Bounds on LiHe₂H⁶⁺ (line, R = 0.8 bohr) carried over from other molecules

Two electrons move in the continuum around fixed nuclei: Li, He(1), H and He(2) lie on a line in that order, with spacing R, where R = 0.8. In atomic units Ĥ = h₁ + h₂ + 1/r₁₂, with h = −∇²/2 − 3/r_Li − 2/r_He(1) − 1/r_H − 2/r_He(2). Energies omit the nuclear repulsion, 2·2/0.8 + 6/0.8 + 3/1.6 + 4/1.6 + 6/2.4 = 19.375. The point group is C∞v, of whose rotations about the z axis only multiples of 45° are used to sort the states. How well do certified results for other charges and sizes bound the energy E of its lowest singlet and triplet, with no new integral?

Bounds are rounded outwards (lower ones down, upper ones up), with L/κ and its weighted sum rounded down and the cost of missing charge up. Percentages come from the printed numbers.

Let another molecule have the certified lower bound L, and fit on some of these centres when enlarged κ times. Scaling gives κT − ΣZ/r + 1/r₁₂ ≥ L/κ with its charges Z, where T is the kinetic energy. From a library of solved molecules of comparable charge and size, a linear program picks some, with weights w that use no more repulsion than Ĥ has (Σw ≤ 1), and leave a share t = 1 − Σwκ ≥ 0 of T. If charges totalling z are missing once w is rounded down, they and tT are bounded like a hydrogenic atom, which costs z²/t for singlets and 5z²/(8t) for triplets. Then E is at least Σ wL/κ less that cost. Each row names a molecule, its charges and the centres that it is put on, and κ is the first two centres' distance here over that in the molecule (rounded up if irrational).

singlets of diatomics | L | κ | Z at Li | Z at He(1) | Z at H | Z at He(2) | L/κ | w
Li₂⁴⁺ (3, 3) on Li, He(1) | −13.512 | 0.8/1.25 = 0.64 | 3 | 3 | 0 | 0 | −21.113 | 1/3
Li₂⁴⁺ (3, 3) on He(1), He(2) | −11.539 | 1.6/2 = 0.8 | 0 | 3 | 0 | 3 | −14.424 | 0.25
B₂⁸⁺ (5, 5) on Li, H | −32.327 | 1.6/1.25 = 1.28 | 5 | 0 | 5 | 0 | −25.256 | 0.2
B₂⁸⁺ (5, 5) on He(1), He(2) | −32.327 | 1.6/1.25 = 1.28 | 0 | 5 | 0 | 5 | −25.256 | 0.05
C₂¹⁰⁺ (6, 6) on Li, He(2) | −43.354 | 2.4/1.5 = 1.6 | 6 | 0 | 0 | 6 | −27.097 | 1/6
weighted sum |  | 1 | 3 | 2 | 1 | 2 | −21.4739 | 1

No charge is missing, so E ≥ −21.4739.

singlets of up to three centres | L | κ | Z at Li | Z at He(1) | Z at H | Z at He(2) | L/κ | w
He₂H³⁺ (2, 1, 2) on Li, He(1), He(2) | −6.069 | 0.8/1.25 = 0.64 | 2 | 1 | 0 | 2 | −9.483 | 0.067
Li₂He⁶⁺ (3, 2, 3) on Li, He(1), He(2) | −13.951 | 0.8/1 = 0.8 | 3 | 2 | 0 | 3 | −17.439 | 0.486
Li₃⁷⁺ (3, 3, 3) on Li, He(1), He(2) | −19.680 | 0.8/0.8 = 1 | 3 | 3 | 0 | 3 | −19.680 | 0.135
Li₂He⁶⁺ (3, 2, 3) on Li, He(1), H | −21.890 | 0.8/0.6 = 4/3 | 3 | 2 | 3 | 0 | −16.418 | 0.243
Be₂H⁷⁺ (4, 1, 4) on Li, He(1), H | −28.360 | 0.8/0.5 = 1.6 | 4 | 1 | 4 | 0 | −17.725 | 0.067
weighted sum |  | 0.99788 | 2.994 | 1.997 | 0.997 | 1.997 | −16.9447 | 0.998

With z = 0.006 + 0.003 + 0.003 + 0.003 and t = 0.00212, E ≥ −16.9447 − 0.1062 = −17.0509.

singlets of up to four centres | L | κ | Z at Li | Z at He(1) | Z at H | Z at He(2) | L/κ | w
Li₃⁷⁺ (3, 3, 3) on Li, He(1), He(2) | −19.680 | 0.8/0.8 = 1 | 3 | 3 | 0 | 3 | −19.680 | 1/3
BeLiHe⁷⁺ (4, 2, 3) on Li, He(1), H | −29.512 | 0.8/0.5 = 1.6 | 4 | 2 | 3 | 0 | −18.445 | 1/12
HeH₃³⁺ (2, 1, 1, 1) on Li, He(1), H, He(2) | −7.012 | 0.8/1 = 0.8 | 2 | 1 | 1 | 1 | −8.765 | 1/12
LiHeH₂⁵⁺ (3, 1, 1, 2) on Li, He(1), H, He(2) | −13.029 | 0.8/0.8 = 1 | 3 | 1 | 1 | 2 | −13.029 | 0.25
LiHeH₂⁵⁺ (3, 2, 1, 1) on Li, He(1), H, He(2) | −15.257 | 0.8/0.8 = 1 | 3 | 2 | 1 | 1 | −15.257 | 1/12
LiHe₃⁷⁺ (3, 2, 2, 2) on Li, He(1), H, He(2) | −15.999 | 0.8/1 = 0.8 | 3 | 2 | 2 | 2 | −19.999 | 1/6
weighted sum |  | 1 | 3 | 2 | 1 | 2 | −16.6894 | 1

No charge is missing, so E ≥ −16.6894. From above, the library's best singlet trial function for this shape, that of LiHeH₂⁵⁺ (3, 2, 1, 1) on Li, He(1), H, He(2), with κ = 1, has T ≤ 7.489, 1/r₁₂ ≤ 1.495 and Σ1/r ≥ 4.794 at Li, 3.586 at He(1), 1.687 at H and 0.995 at He(2), so E ≤ 7.489 + (1.495 − 3·4.794 − 2·3.586 − 1.687 − 2·0.995) ≤ −16.247.

triplets of diatomics | L | κ | Z at Li | Z at He(1) | Z at H | Z at He(2) | L/κ | w
LiHe³⁺ (3, 2) on He(1), He(2) | −8.111 | 1.6/2.5 = 0.64 | 0 | 3 | 0 | 2 | −12.674 | 0.39
BeLi⁵⁺ (4, 3) on Li, He(2) | −14.909 | 2.4/2.5 = 0.96 | 4 | 0 | 0 | 3 | −15.531 | 0.073
Be₂⁶⁺ (4, 4) on Li, He(1) | −24.146 | 0.8/0.8 = 1 | 4 | 4 | 0 | 0 | −24.146 | 0.163
B₂⁸⁺ (5, 5) on Li, He(2) | −29.508 | 2.4/2 = 1.2 | 5 | 0 | 0 | 5 | −24.590 | 0.176
CBe⁸⁺ (6, 4) on He(1), He(2) | −33.279 | 1.6/1.25 = 1.28 | 0 | 6 | 0 | 4 | −26.000 | 0.028
NC¹¹⁺ (7, 6) on Li, H | −54.574 | 1.6/1 = 1.6 | 7 | 0 | 6 | 0 | −34.109 | 0.166
weighted sum |  | 0.99532 | 2.986 | 1.99 | 0.996 | 1.991 | −20.7304 | 0.996

With z = 0.014 + 0.01 + 0.004 + 0.009 and t = 0.00468, E ≥ −20.7304 − 0.1829 = −20.9133.

triplets of up to three centres | L | κ | Z at Li | Z at He(1) | Z at H | Z at He(2) | L/κ | w
Li₃⁷⁺ (3, 3, 3) on Li, He(1), He(2) | −17.913 | 0.8/0.8 = 1 | 3 | 3 | 0 | 3 | −17.913 | 5/9
Li₃⁷⁺ (3, 3, 3) on He(2), H, Li | −17.913 | 0.8/0.8 = 1 | 3 | 0 | 3 | 3 | −17.913 | 1/9
LiHeH⁴⁺ (3, 1, 2) on Li, He(1), H | −11.522 | 0.8/0.8 = 1 | 3 | 1 | 2 | 0 | −11.522 | 1/3
weighted sum |  | 1 | 3 | 2 | 1 | 2 | −15.7827 | 1

No charge is missing, so E ≥ −15.7827.

triplets of up to four centres | L | κ | Z at Li | Z at He(1) | Z at H | Z at He(2) | L/κ | w
Li₃⁷⁺ (3, 3, 3) on Li, He(1), He(2) | −17.913 | 0.8/0.8 = 1 | 3 | 3 | 0 | 3 | −17.913 | 5/18
BeLiHe⁷⁺ (4, 2, 3) on Li, He(1), H | −26.532 | 0.8/0.5 = 1.6 | 4 | 2 | 3 | 0 | −16.583 | 1/18
He₃H⁵⁺ (2, 2, 1, 2) on Li, He(1), H, He(2) | −11.852 | 0.8/0.8 = 1 | 2 | 2 | 1 | 2 | −11.852 | 1/18
LiHeH₂⁵⁺ (3, 1, 1, 2) on Li, He(1), H, He(2) | −12.258 | 0.8/0.8 = 1 | 3 | 1 | 1 | 2 | −12.258 | 5/18
LiHeH₂⁵⁺ (3, 2, 1, 1) on Li, He(1), H, He(2) | −13.425 | 0.8/0.8 = 1 | 3 | 2 | 1 | 1 | −13.425 | 1/6
LiHe₃⁷⁺ (3, 2, 2, 2) on Li, He(1), H, He(2) | −15.513 | 0.8/1 = 0.8 | 3 | 2 | 2 | 2 | −19.392 | 1/6
weighted sum |  | 1 | 3 | 2 | 1 | 2 | −15.4301 | 1

No charge is missing, so E ≥ −15.4301. From above, the library's best triplet trial function for this shape, that of LiHeH₂⁵⁺ (3, 2, 1, 1) on Li, He(1), H, He(2), with κ = 1, has T ≤ 8.104, 1/r₁₂ ≤ 0.868 and Σ1/r ≥ 4.047 at Li, 3.379 at He(1), 2.238 at H and 1.254 at He(2), so E ≤ 8.104 + (0.868 − 3·4.047 − 2·3.379 − 2.238 − 2·1.254) ≤ −14.673.

Solving this system directly shows the losses. In brackets is each bound's distance from the direct upper bound, relative to the ionization energy (the ion's ground energy, from a separate trial function, less this level's upper bound: −8.924 + 16.273 = 7.349 for ¹Σ⁺, −8.924 + 14.851 = 5.927 for ³Σ⁺):

spin | direct enclosure | direct, without electron repulsion | carried lower bounds | carried upper bound
singlet | [−16.273971, −16.273843] | −17.858 (22%) | −21.4739 (71%), −17.0509 (11%), −16.6894 (5.7%) | −16.247 (0.37%)
triplet | [−14.851608, −14.851218] | −15.640 (13%) | −20.9133 (102%), −15.7827 (16%), −15.4301 (9.8%) | −14.673 (3.0%)

The carried bounds alone put the triplet at least 0.8169 above the singlet.